Stability against breakup of a negative biexciton with hole mass 1 and electron masses 1.5, 1 and 1

Five point charges move in continuous three-dimensional space, with H = Σ pᵢ²/2mᵢ + Σᵢ<ⱼ qᵢqⱼ/rᵢⱼ and ħ = 1. Particles 1 to 5 have charges −1, +1, +1, −1, −1 and masses 1.5, 1, 1, 1, 1. E is the bottom of the spectrum, at zero total momentum, with identical particles symmetric in space. Labels such as 12 name groups of particles. Is there a bound state, and by how much?

All bounds are rounded outwards (lower ones down, upper ones up). Percentages come from the printed numbers and, except the first trial function's, are rounded down.

By the HVZ theorem the continuum starts at the lowest breakup into two fragments. A trial energy proves binding only against lower bounds on those. A fragment with no attraction counts as 0, and a pair with attraction −g/r and ν = 1/mᵢ + 1/mⱼ has −g²/(2ν). Triples are bounded below by a verified local energy (Barta) or by their pairs, and quadruples by a splitting into triples or by H₂'s clamped-nuclei curve. Upper bounds come from Gaussians or from their own breakups. Rounded outwards:
12, 13: g = 1, ν = 5/3, energy −0.3
24, 25, 34, 35: g = 1, ν = 2, energy −0.25
123: [−0.31559, −0.31367], at least 4.5% below its pair 12
124, 125, 134, 135: [−0.30165, −0.30022], at least 0.073% below its pair 12
234, 235: [−0.26380, −0.26200], at least 4.8% below its pair 24
245, 345: [−0.26380, −0.26200], at least 4.8% below its pair 24
1234, 1235: [−0.63770, −0.56791]
1245, 1345: [−0.40175, −0.30022]
2345: [−0.57011, −0.51600]

The breakups, up to symmetry, are:
fragments | their charges | energy
1234 + 5 | 0, −1 | [−0.63770, −0.56791]
245 + 13 | −1, 0 | [−0.56380, −0.56200]
124 + 35 | −1, 0 | [−0.55165, −0.55022]
2345 + 1 | 0, −1 | [−0.57011, −0.51600]
123 + 45 | +1, −2 | [−0.31559, −0.31367]
1245 + 3 | −2, +1 | [−0.40175, −0.30022]
234 + 15 | +1, −2 | [−0.26380, −0.26200]
145 + 23 | −3, +2 | 0
The threshold is in [−0.63770, −0.56791].

A first trial function is exp(−Σ aᵢⱼrᵢⱼ²), with a₁₂ = a₁₃ = 0.043, a₂₄ = a₂₅ = a₃₄ = a₃₅ = 0.014 and the rest zero. Its kinetic energy is (3/2)Σaν ≈ (3/2)(2 × 0.043 × 5/3 + 4 × 0.014 × 2) ≈ 0.383. Each ⟨1/r⟩ is √(8/(πΩ)), where Ω is the pair's resistance in a network of conductances aᵢⱼ: Ω₁₂ = Ω₁₃ = 18.67, Ω₁₄ = Ω₁₅ = 47.34, Ω₂₃ = 28.17, Ω₂₄ = Ω₂₅ = Ω₃₄ = Ω₃₅ = 42.76, Ω₄₅ = 71.43. The potential energy is −2 × 0.3693 + 2 × 0.2319 + 0.3007 − 4 × 0.2440 + 0.1888 ≈ −0.761. The total, about −0.378, is 41% short of −0.63770.

Sums of such Gaussians, symmetrized and with every aᵢⱼ locally optimized as a random search adds terms, under a growing cap on their widths, give in ball arithmetic the upper bounds U. Margins are relative, and rounded down.
Gaussians | U | margin below −0.63770 | below −0.56791 (no proof) | seconds
1 | −0.476 | −25.4% | −16.2% | 0.04
4 | −0.553 | −13.3% | −2.63% | 0.1
12 | −0.585 | −8.27% | 3.00% | 0.7
35 | −0.59535 | −6.65% | 4.83% | 2.2
100 | −0.59758 | −6.30% | 5.22% | 6.5
300 | −0.59799 | −6.23% | 5.29% | 36

The best U is 0.030 below the fragments' own upper bound, but two upper bounds prove nothing. Binding stays unproved until 1234 + 5 can be shown to lie above −0.59799. A separate splitting of H into triples gives E ≥ −0.9210, so the binding energy is at most 0.354.

In the last trial state (⟨1/r⟩ is rounded so as to raise the energy, and ⟨r⟩ is uncertified):
pairs | qᵢqⱼ | ⟨1/r⟩ | ⟨r⟩ | ⟨r⟩ of the pair alone
12, 13 | −1 | 0.41048 | 3.99 | 2.50
14, 15 | +1 | 0.21429 | 6.06 | –
23 | +1 | 0.25246 | 5.15 | –
24, 25, 34, 35 | −1 | 0.31022 | 5.16 | 3.00
45 | +1 | 0.18487 | 6.94 | –